Carrying a lower bound's operators from one geometry to the next: 6 electrons in 5 orbitals of the acetaldehyde enolate with its H4–C1–C2–O dihedral at 180°

The acetaldehyde enolate (C₂H₃O⁻, SMILES C=C[O-], with its heavy atoms numbered from the left), with its H4–C1–C2–O dihedral at 180°. Bond lengths in Å: C1–C2 1.35; C2–O 1.26. We keep 6 electrons in 5 localized RHF/6-31G* orbitals, and freeze the other 18. Filled in the mean field: 1 = σ(C1–C2), 2 = π(C2–O), 3 = π(C1–C2). Empty: 4 = π*(C1–C2–O), 5 = σ*(C1–C2).

Let a_p and b_p remove an up and a down electron from orbital p, and E_pq = a_p†a_q + b_p†b_q. Then H = Σ h_pq E_pq + ½ Σ (pq|rs) (E_pq E_rs − δ_qr E_ps) is defined by these rounded integrals, with h_pq = h_qp and (pq|rs) = (qp|rs) = (rs|pq). Any others are set to zero. That can drop small repulsion integrals. With that and the rounding, this H is only a model of the active space. Energies are in millihartree.
h11 = −2953, h22 = −2001, h33 = −2056, h44 = −1870, h55 = −1672, h15 = 51, h23 = −127, h24 = 94, h34 = 98
(11|11) = 765, (11|22) = 314, (11|33) = 509, (11|44) = 493, (11|55) = 678, (22|22) = 651, (22|33) = 268, (22|44) = 411, (22|55) = 327, (33|33) = 464, (33|44) = 414, (33|55) = 487, (44|44) = 493, (44|55) = 498, (55|55) = 658
(12|12) = 3, (13|13) = 64, (14|14) = 24, (15|15) = 143, (23|23) = 12, (24|24) = 87, (25|25) = 4, (34|34) = 101, (35|35) = 27, (45|45) = 36
(11|15) = −11, (11|23) = 19, (11|24) = −71, (11|34) = −10, (22|15) = −50, (22|23) = 2, (22|24) = 123, (22|34) = −74, (33|15) = 35, (33|24) = −56, (33|34) = 43, (44|15) = −50, (44|23) = 23, (44|24) = −31, (44|34) = −52, (55|15) = −9, (55|23) = 16, (55|24) = −67, (55|34) = −5
(12|13) = 6, (12|14) = −7, (12|25) = −2, (12|35) = −6, (12|45) = 6, (13|14) = −10, (13|25) = −11, (13|35) = 12, (13|45) = 41, (14|25) = 5, (14|35) = 21, (14|45) = −14, (15|23) = −26, (15|24) = 9, (15|34) = 90, (23|24) = −17, (23|34) = −29, (25|45) = −10

E₀ is the lowest energy of this finite-basis H for 6 electrons with total spin 0. ⟨H⟩ is linear in the moments γ_pq = ⟨E_pq⟩ and Γ(pq|rs) = ⟨E_pq E_rs⟩ − δ_qr γ_ps, the spin-free one- and two-electron reduced density matrices (RDMs). As H is real, we can take the state to be real, with γ_pq = γ_qp and Γ(pq|rs) = Γ(rs|pq) = Γ(qp|sr). Minimizing ⟨H⟩ over all values of the moments that meet a chosen set of necessary conditions is a semidefinite program, and gives a lower bound (the variational 2-RDM method, or bootstrap).

Our operators are the excitations E_pq, the triplet excitations M_pq = √6 b_p†a_q, the singlet pairs S_pq = b_q a_p + b_p a_q, the triplet pairs T_pq = √6 a_q a_p, the hole pairs S† and T†, and c_p = √2 a_p and c†. The square roots only clear fractions. Averaging a state over all directions of its spin leaves γ and Γ unchanged, so we always do so, for trial states too. Then γ and Γ determine the averages of our operators' products.

The N-representability conditions that we impose are:
- Sum rules, two for the number of electrons and one for the total spin: Σ γ_pp = 6, Σ_r Γ(pq|rr) = 5γ_pq and Σ_r Γ(pr|rq) = −γ_pq.
- Box bounds: 0 ≤ γ_pp ≤ 2, 0 ≤ Γ(pp|qq) ≤ 4, and any other γ is within ±1 and Γ within ±2.
- ⟨A†A⟩ ≥ 0 for each single operator A above.
- The square O†O has ⟨O†O⟩ ≥ 0 for every real combination O of the operators in a chosen basis, so that their moment matrix ⟨A†B⟩ is positive semidefinite. It has a block for each type of operator, and the constant 1 counts as type E. Complete blocks give the P (S, T), Q (S†, T†) and G (E, M) conditions.

This H is small enough to diagonalize, so we do that first. To make a trial state, we take the main kets of the exact lowest state, and optimize and round their amplitudes. This trial state, which we don't normalize, gives an upper bound. In its kets, pq creates the singlet pair a_p†b_q† + a_q†b_p†, and pp creates a_p†b_p†.
ψ = 200|11 22 33⟩ − 23|11 22 44⟩ − 14|11 33 44⟩ − 11|22 33 55⟩ − 6|11 22 34⟩ − 6|15 22 34⟩ + 4|13 22 45⟩ − 3|11 22 55⟩ − 3|11 23 44⟩ − 2|15 22 44⟩ − 2|22 33 44⟩ + 2|22 44 55⟩ − |15 23 44⟩
Its energy is U ≈ −7973.524, and its correlation energy, counted from its first ket, is 40. The orbitals hold 1.99, 1.99, 1.96, 0.05 and 0.01 electrons. By the gap we mean U minus the lower bound, and by a gain or loss a rise or fall of the lower bound. We also solve with complete blocks beforehand, and use that bound and E₀ to judge our progress and decide when to stop.

We start from the 77 operators that come nearest to annihilating ψ, and add 5 by a quick search that, after each solve, takes the candidate with the highest estimated gain per operator. That gives this basis:
Block E: all but the constant, E11, E22, E33, E41 and E42
Block M: all but M41, M42, M43, M51, M52 and M53
Block S: all but S11, S12, S13, S22, S23 and S33
Block S†: all but S45† and S55†
Block T: all but T12, T13 and T23
Block T†: all but T45†
Block c: c4, c5
Block c†: c1†, c2†, c3†
The bound is then −7992.85.

At each step we look for single operators or small groups that would rule out the current minimizer, and shortlist them, mainly by cheap estimates that use ψ. We try each candidate by solving again, and keep the one that raises the bound most per operator. Those that we show or work through are picked afterwards: the winner, and a sample that favours large gains and violations. Choices are made before rounding, and ties or very near ties are broken arbitrarily. Gains, losses and computed bounds follow from the rounded gaps, so a very small gain or loss shows as zero. Moments, matrix entries, weights and other diagnostics are each rounded from unrounded values, so they can disagree in the last digits, or show as zero when small. Numbers are computed in floating point unless they are called proved. Proved bounds are rounded outwards, and the windows between them come from the printed numbers, as do percentages. By the minimizer we mean the optimal moments, taken near their analytic centre if they aren't unique.

In tables, O combines the new operators, and perhaps some already in the basis, so that its square has a negative average at the minimizer.

Steps 1 to 7, showing only what we keep:
step | gap | add | O | ⟨O†O⟩ | in ψ | gain
1 | 19.33 | M51 | M15 − 0.1 M51 | −0.068 | 0.015 | 6.33
2 | 13.00 | S45† | S13† + 0.2 S45† | −0.046 | 0.033 | 4.71
3 | 8.29 | S55† | S11† + 0.1 S55† | −0.017 | 0.0085 | 3.15
4 | 5.14 | E33 | E34 + 0.1 E43 + 0.08 E51 + 0.06 E33 | −0.0078 | 0.0062 | 1.17
5 | 3.97 | M43 | M15 + 0.8 M34 − 0.1 M43 − 0.09 M51 | −0.022 | 0.0051 | 0.53
6 | 3.44 | S11, S33 | S55 + 0.5 S44 + 0.1 S11 + 0.1 S33 | −0.025 | 0.015 | 0.69
7 | 2.748 | E22 | E15 − 0.2 E22 + 0.2 E33 + 0.07 E43 + 0.06 E51 | −0.0040 | 0.0019 | 0.626

With 8 operators added, the gap is 2.122. We stop here, and accept this gap against the 1.075 that complete blocks would leave. We try removing each operator in turn, and drop 32 that add little. We keep these, with a gap of 2.200:
Block E: all but the constant, E11, E12, E41 and E42
Block M: all but M12, M13, M14, M22, M41, M42, M52, M53 and M54
Block S: S11, S33, S44, S55
Block S†: all but S25† and S35†
Block T†: T15†, T23†, T24†, T34†

The dual solution is a certificate: it writes ⟨H⟩ as the bound plus nonnegative terms, such as weighted squares. A term's slack is its value in ψ, so the slacks add up to the gap and show where the bound, or ψ, falls short. In a tight certificate, an operator's square can therefore have a large weight only if the operator nearly annihilates ψ. A certificate's split into squares isn't unique, so squares that we quote in different places can come from different splits.

The sum-of-squares certificate for the conditions that we chose, rounded to rational numbers and verified in exact arithmetic, proves E₀ ≥ −7975.725. These are some of its main squares:
weight | operator | slack
553 | E15 + 0.24 E34 + 0.1 E43 + 0.07 E51 + … | 0.27
265 | S22† + 0.26 S24† − 0.21 S23† + 0.08 S44† + … | 0.06
135 | E34 + 0.34 E24 + 0.11 E43 − 0.1 E55 + … | 0.26
106 | M55 + 0.88 M44 + 0.86 M11 + 0.67 M33 + … | 0.15
To see why E15 and E43 go together, note that E15|15 22 34⟩ = 2 E43|11 22 33⟩ and E15|13 22 45⟩ = −E43|11 22 33⟩. In ψ, |15 22 34⟩, |13 22 45⟩ and |11 22 33⟩ have amplitudes −6, 4 and 200, so they cancel in E15 + 0.08 E43. Its square averages to 0.0067 in ψ, against 0.019 for E15 alone.
Note that S22†|11 33 44⟩ = S44†|11 22 33⟩. These kets have amplitudes −14 and 200 in ψ, so they cancel in S22† + 0.07 S44†. Its square averages to 0.00006 in ψ, against 0.019 for S22† alone.
Note that E34|11 22 44⟩ = E43|11 22 33⟩. These kets have amplitudes −23 and 200 in ψ, so they cancel in E34 + 0.12 E43. Its square averages to 0.017 in ψ, against 0.043 for E34 alone.

With the trial state, we have proved −7975.725 ≤ E₀ ≤ −7973.524, a window of 2.201, or 5.5% of ψ's correlation energy. Our earlier diagonalization gave E₀ ≈ −7973.792, so the lower bound is off by 1.933 and the upper by 0.268.

The next geometry: 6 electrons in 5 orbitals of the acetaldehyde enolate with its H4–C1–C2–O dihedral at 135°. We number each geometry's orbitals to match the last as well as we can, by their names, integrals and mean-field density, and carry each operator over by those numbers. H now has these integrals:
h11 = −2959, h22 = −2008, h33 = −2016, h44 = −1875, h55 = −1674, h12 = 8, h13 = −18, h14 = −3, h15 = 41, h23 = −113, h24 = 110, h25 = −11, h34 = 81, h35 = 10, h45 = −9
(11|11) = 767, (11|22) = 323, (11|33) = 502, (11|44) = 490, (11|55) = 679, (22|22) = 630, (22|33) = 265, (22|44) = 432, (22|55) = 333, (33|33) = 468, (33|44) = 395, (33|55) = 483, (44|44) = 501, (44|55) = 492, (55|55) = 658
(12|12) = 5, (13|13) = 59, (14|14) = 26, (15|15) = 143, (23|23) = 11, (24|24) = 97, (25|25) = 5, (34|34) = 86, (35|35) = 27, (45|45) = 35
(11|14) = 3, (11|15) = −12, (11|23) = 22, (11|24) = −77, (11|25) = 6, (11|34) = −8, (11|35) = −4, (11|45) = 4, (22|12) = −4, (22|13) = 9, (22|15) = −53, (22|23) = −4, (22|24) = 118, (22|25) = −5, (22|34) = −75, (33|15) = 44, (33|24) = −53, (33|25) = 4, (33|34) = 52, (33|35) = −4, (44|13) = 6, (44|14) = −3, (44|15) = −58, (44|23) = 23, (44|24) = −28, (44|34) = −57, (44|45) = 3, (55|15) = −8, (55|23) = 19, (55|24) = −71, (55|25) = 5, (55|35) = −4
(12|13) = 7, (12|14) = −10, (12|25) = −4, (12|35) = −6, (12|45) = 9, (13|14) = −10, (13|24) = 3, (13|25) = −10, (13|35) = 15, (13|45) = 37, (14|25) = 7, (14|34) = 3, (14|35) = 20, (14|45) = −17, (15|23) = −23, (15|24) = 14, (15|34) = 83, (23|24) = −23, (23|34) = −23, (24|25) = −4, (24|34) = 3, (25|45) = −10

As before, we first diagonalize H, solve with complete blocks, and make a trial state:
ψ = 500|11 22 33⟩ − 51|11 22 44⟩ − 43|11 33 44⟩ − 27|22 33 55⟩ − 17|11 22 34⟩ − 14|15 22 34⟩ + 9|13 22 45⟩ − 7|11 22 55⟩ − 7|11 24 33⟩ − 6|22 33 44⟩ − 5|11 23 44⟩ − 4|15 22 44⟩ + 4|22 44 55⟩ + 3|12 33 45⟩ + 2|15 22 33⟩ − 2|15 23 44⟩ + 2|33 44 55⟩
Its energy is U ≈ −7928.531, and its correlation energy, counted from its first ket, is 38. The orbitals hold 1.99, 1.98, 1.97, 0.04 and 0.01 electrons, each rounded separately.

With the same 58 operators, the bound is −7932.01 and the gap is 3.48. This is what removing some of them would lose, for the last H and for this one:
operator | loss before | loss now
E13 | 0.458 | 0.58
E53 | 0.148 | 0.18
M11 | 0.554 | 0.47
M21 | 0.048 | 0.09
M31 | 0.252 | 0.48
M55 | 0.487 | 0.45
S12† | 0.627 | 2.03
S44† | 170.0 | 187.2

Step 1. The gap is 3.48. We try 30 candidates, and show 10.
The off-diagonal moments that lower the minimizer's energy most, relative to ψ, are Γ(15|24) = −0.10 (−0.01 in ψ; coefficient 28 in ⟨H⟩, counting every term with this moment), Γ(15|22) = 0.051 (0.028 in ψ; coefficient −106 in ⟨H⟩), γ34 = −0.071 (−0.059 in ψ; coefficient 162 in ⟨H⟩) and Γ(22|24) = −0.035 (−0.028 in ψ; coefficient 236 in ⟨H⟩).
add | O | ⟨O†O⟩ | in ψ | gain
E12 | E15 − 0.4 E14 − 0.3 E12 + 0.07 E43 + 0.06 E51 − 0.01 E22 | −0.00061 | 0.0021 | 0.08
E41 | E45 + 0.7 E31 − 0.6 E14 − 0.05 E41 | −0.0038 | 0.0025 | 0.39
E42 | E24 + 0.6 E15 + 0.1 E42 + 0.1 E51 | −0.011 | 0.011 | 0.87
M14 | M45 − 0.6 M35 + 0.46 M31 + 0.35 M25 + 0.26 M21 + 0.2 M14 | −0.00055 | 0.015 | 0.03
M42 | M24 + 0.8 M15 − 0.1 M42 − 0.06 M51 | −0.017 | 0.0019 | 0.33
S22 | S55 + 0.9 S44 + 0.1 S22 + 0.1 S33 + 0.08 S11 | −0.013 | 0.0061 | 0.21
T12† | T15† + 0.6 T12† | −0.0057 | 0.0030 | 0.04
T14† | T15† + 0.2 T14† | −0.00071 | 0.0041 | 0.04
T35† | T15† − 0.1 T35† | −0.0011 | 0.0037 | 0.07
T45† | T24† + 0.02 T45† | −0.0016 | 0.0025 | 0.08
We keep E42, which moves an electron from π(C2–O) to π*(C1–C2–O). Note that E24|11 33 44⟩ = E42|11 22 33⟩. These kets have amplitudes −43 and 500 in ψ, so they cancel in E24 + 0.086 E42. Its square averages to 0.0012 in ψ, against 0.015 for E24 alone.

Step 2. The gap is 2.606. We try 34 candidates, and show 8.
Slack in each block or other part of the certificate, leaving out any that rounds to zero: E 1.19, M 0.55, S 0.18, S† 0.52, T† 0.17.
add | O | ⟨O†O⟩ | in ψ | gain
E11 | E11 + 0.9 E25 + 0.9 E55 − 0.5 E22 − 0.5 E33 − 0.5 E44 | −0.015 | 0.0030 | 0.147
E41 | E25 − 0.9 E45 − 0.6 E31 + 0.07 E41 | −0.0074 | 0.0045 | 0.720
M42 | M24 + 0.8 M15 − 0.1 M42 − 0.07 M51 | −0.023 | 0.0037 | 0.373
S22 | S55 + 0.8 S44 + 0.1 S33 + 0.07 S11 + 0.07 S22 | −0.0093 | 0.0024 | 0.171
S23 | S55 + 0.3 S44 + 0.06 S11 + 0.05 S33 − 0.03 S23 | −0.0011 | 0.0040 | 0.050
S25† | S12† + 0.8 S13† − 0.6 S14† − 0.4 S25† − 0.2 S33† + 0.1 S45† | −0.0023 | 0.0073 | 0.085
T12† | T15† + 0.6 T12† | −0.0049 | 0.0030 | 0.011
T14† | T15† + 0.2 T14† | −0.0015 | 0.0041 | 0.027
We keep E41, which moves an electron from σ(C1–C2) to π*(C1–C2–O).

With 2 operators added, the gap is 1.886. We stop here, and accept this gap against the 0.992 that complete blocks would leave. We try removing each operator in turn, and drop M21, which adds little. The gap is then 1.907.

The sum-of-squares certificate for the conditions that we chose, rounded to rational numbers and verified in exact arithmetic, proves E₀ ≥ −7930.439. These are some of its main squares:
weight | operator | slack
556 | E15 + 0.23 E34 + 0.1 E43 + 0.07 E51 + … | 0.17
225 | S22† + 0.3 S24† − 0.21 S23† + 0.09 S44† + … | 0.04
104 | E34 + 0.47 E24 + 0.12 E23 + 0.09 E43 + … | 0.11
32 | M15 + 0.97 M34 − 0.26 M33 + 0.16 M24 + … | 0.06
Note that E15|15 22 34⟩ = 2 E43|11 22 33⟩ and E15|13 22 45⟩ = −E43|11 22 33⟩. In ψ, |15 22 34⟩, |13 22 45⟩ and |11 22 33⟩ have amplitudes −14, 9 and 500, so they cancel in E15 + 0.074 E43. Its square averages to 0.0064 in ψ, against 0.017 for E15 alone.

With the trial state, we have proved −7930.439 ≤ E₀ ≤ −7928.531, a window of 1.908, or 5.0% of ψ's correlation energy. Our earlier diagonalization gave E₀ ≈ −7928.663, so the lower bound is off by 1.776 and the upper by 0.132.

The next geometry: 6 electrons in 5 orbitals of the acetaldehyde enolate with its H4–C1–C2–O dihedral at 100°. The orbitals are now 1 = σ(C1–C2), 2 = π(C2–O), 3 = p(C1), 4 = π*(C2–O), 5 = σ*(C1–C2). H now has these integrals:
h11 = −2962, h22 = −2016, h33 = −1932, h44 = −1901, h55 = −1676, h12 = 4, h13 = −37, h14 = 4, h15 = 11, h23 = −43, h24 = −150, h25 = −5, h34 = −20, h35 = 17, h45 = −3
(11|11) = 769, (11|22) = 342, (11|33) = 482, (11|44) = 477, (11|55) = 680, (22|22) = 593, (22|33) = 250, (22|44) = 490, (22|55) = 344, (33|33) = 495, (33|44) = 319, (33|55) = 475, (44|44) = 542, (44|55) = 469, (55|55) = 659
(12|12) = 9, (13|13) = 48, (14|14) = 31, (15|15) = 143, (23|23) = 4, (24|24) = 134, (25|25) = 6, (34|34) = 17, (35|35) = 27, (45|45) = 29
(11|13) = 3, (11|15) = −17, (11|23) = 14, (11|24) = 95, (11|25) = 2, (11|35) = −6, (22|12) = −2, (22|13) = 16, (22|14) = −2, (22|15) = −59, (22|23) = −8, (22|24) = −107, (22|25) = −2, (22|34) = 38, (33|15) = 71, (33|24) = 43, (33|25) = 2, (33|34) = −37, (33|35) = −5, (44|13) = 5, (44|15) = −89, (44|23) = 9, (44|24) = 22, (44|34) = 38, (44|35) = −3, (55|13) = 2, (55|15) = −2, (55|23) = 12, (55|24) = 85, (55|25) = 2, (55|34) = −4, (55|35) = −6
(12|13) = 4, (12|14) = 16, (12|25) = −6, (12|35) = −3, (12|45) = −14, (13|14) = 3, (13|15) = −3, (13|24) = −5, (13|25) = −4, (13|35) = 24, (13|45) = −14, (14|25) = −12, (14|35) = −9, (14|45) = −26, (15|23) = −8, (15|24) = −27, (15|34) = −34, (23|24) = 18, (23|34) = 3, (24|25) = 2, (25|45) = 12

As before, we first diagonalize H, solve with complete blocks, and make a trial state:
ψ = 200|11 22 33⟩ − 30|11 33 44⟩ − 11|22 33 55⟩ + 7|11 24 33⟩ + 4|11 22 34⟩ − 4|11 22 44⟩ − 3|11 22 55⟩ + 3|15 22 34⟩ − 3|22 33 44⟩ − 2|12 33 45⟩ + 2|33 44 55⟩ − |13 22 45⟩ + |15 24 33⟩
Its energy is U ≈ −7821.820, and its correlation energy, counted from its first ket, is 33. The orbitals hold 1.99, 1.95, 2.00, 0.05 and 0.01 electrons.

With the same 59 operators, the bound is −7824.86 and the gap is 3.04. This is what removing some of them would lose, for the last H and for this one:
operator | loss before | loss now
E13 | 0.365 | 0.30
E14 | 2.50 | 2.95
M11 | 0.342 | 0.22
M34 | 1.066 | 0.29
S44† | 12.73 | 18.64
S55† | 1.82 | 2.45
T15† | 0.881 | 0.32

We add nothing here, and accept this gap against the 1.668 that complete blocks would leave. We try removing each operator in turn, and drop M23, M25, M33 and M43, which add little. The gap is then 3.16.

The sum-of-squares certificate for the conditions that we chose, rounded to rational numbers and verified in exact arithmetic, proves E₀ ≥ −7824.98. These are some of its main squares:
weight | operator | slack
550 | E15 − 0.18 E34 − 0.13 E44 + 0.1 E33 + … | 0.24
203 | E24 + 0.15 E42 + 0.12 E55 − 0.08 E22 + … | 0.09
151 | S11† + 0.14 S33† + 0.07 S55† + 0.04 S44† + … | 0.21
130 | S22† − 0.49 S24† + 0.14 S44† − 0.11 S23† + … | 0.04
Since E15 puts an electron into the nearly full σ(C1–C2), it nearly annihilates ψ, and its square averages to only 0.0092 there.

With the trial state, we have proved −7824.98 ≤ E₀ ≤ −7821.82, a window of 3.16, or 10% of ψ's correlation energy. Our earlier diagonalization gave E₀ ≈ −7822.09, so the lower bound is off by 2.89 and the upper by 0.27.

Here is a summary, with the gap that each H has if we give it the final basis, or complete blocks:
H4–C1–C2–O in degrees | gap at first | added | dropped | kept | gap then | with the final basis | with complete blocks
180 | 19.33 | 8 | 32 | 58 | 2.200 | 3.10 | 1.075
135 | 3.48 | 2 | 1 | 59 | 1.907 | 3.03 | 0.992
100 | 3.04 | 0 | 4 | 55 | 3.16 | 3.16 | 1.668